Two electrons in an elliptic quantum dot

Two electrons in a trap with frequencies 1 and 1.5 have the relative Hamiltonian H = p² + ¼[x² + 2.25y²] + λ/r on ℝ², in oscillator units, with λ = 2. E₁ ≤ E₂ ≤ … are its triplet levels that are even in x and odd in y.

Bounds, including ρ, are rounded outwards (lower ones down, upper ones up). Gaps come from the printed numbers.

At λ = 0, the levels (i + ½) + 1.5(j + ½), with i even and j odd, begin with 2.75 at (0, 1), 4.75 at (2, 1), 5.75 at (0, 3), 6.75 at (4, 1) and 7.75 at (2, 3). The tangent 2/r ≥ 3/1.94 − r²/1.94³ takes 0.54784 off each squared trap frequency, leaving modes 0.6724 and 1.3047. So E₁ ≥ 3.839 from 1.5464 + 0.5 × 0.6724 + 1.5 × 1.3047 and E₂ ≥ 5.184 from 1.5464 + 2.5 × 0.6724 + 1.5 × 1.3047.

Trial functions are rᵏ sin lθ exp(−0.3r²), with θ the angle from the x axis and |l| ≤ k ≤ D. H sends rᵏ to (l² − k²)rᵏ⁻² + λrᵏ⁻¹ + (1.2k + 1.2)rᵏ + (0.2025 − 0.3125 cos²θ)rᵏ⁺², and between l = 1, 3 and 5, cos²θ has diagonal 1/4, 1/2, 1/2 and couplings 1/4 and 1/4.

Levels rise with λ, and if Eₙ₊₁ ≥ ρ, a state with mean η < ρ and variance σ² proves Eₙ ≥ η − σ²/(ρ − η). So start from E₅ ≥ 7.75, and raise λ while the Ritz value of E₄ (D = 28) stays under that.
λ | Ritz values just below η | η − σ²/(ρ − η) | from here on
2 | 4.08, 5.66, 6.88 | 7.5322 − (2.4×10⁻¹⁷)/(7.75 − 7.5322) | E₄ ≥ 7.532

At λ = 2, take ρ = 7.532. On the lowest three Ritz vectors, each negative eigenvalue μ of H − ρ against (H − ρ)² gives one of Lehmann's lower bounds ρ + 1/μ, from E₃ down. E₁'s gap is relative to its Coulomb shift 1.33.
D | functions | E₃ | E₂ | E₁ | σ² for E₁ | gap | time
4 | 6 | [6.68, 6.92] | [5.60, 5.81] | [4.0806, 4.0853] | 0.014 | 0.35% | 7 ms
6 | 12 | [6.8734, 6.8815] | [5.649, 5.672] | [4.08190, 4.08208] | 0.00057 | 0.014% | 10 ms
8 | 20 | [6.88030, 6.88056] | [5.6615, 5.6629] | [4.0819848, 4.0819897] | 1.7×10⁻⁵ | 0.00037% | 10 ms
12 | 42 | [6.88053312, 6.88053343] | [5.6625027, 5.6625041] | [4.081987777, 4.081987780] | 7.8×10⁻⁹ | 2.3×10⁻⁷% | 20 ms
For E₁ alone, ρ = 5.184 would have served too. E₁'s trial state has weights 0.9618, 0.0373, 0.0008 in l = 1, 3, 5, and under 0.0001 in each other l.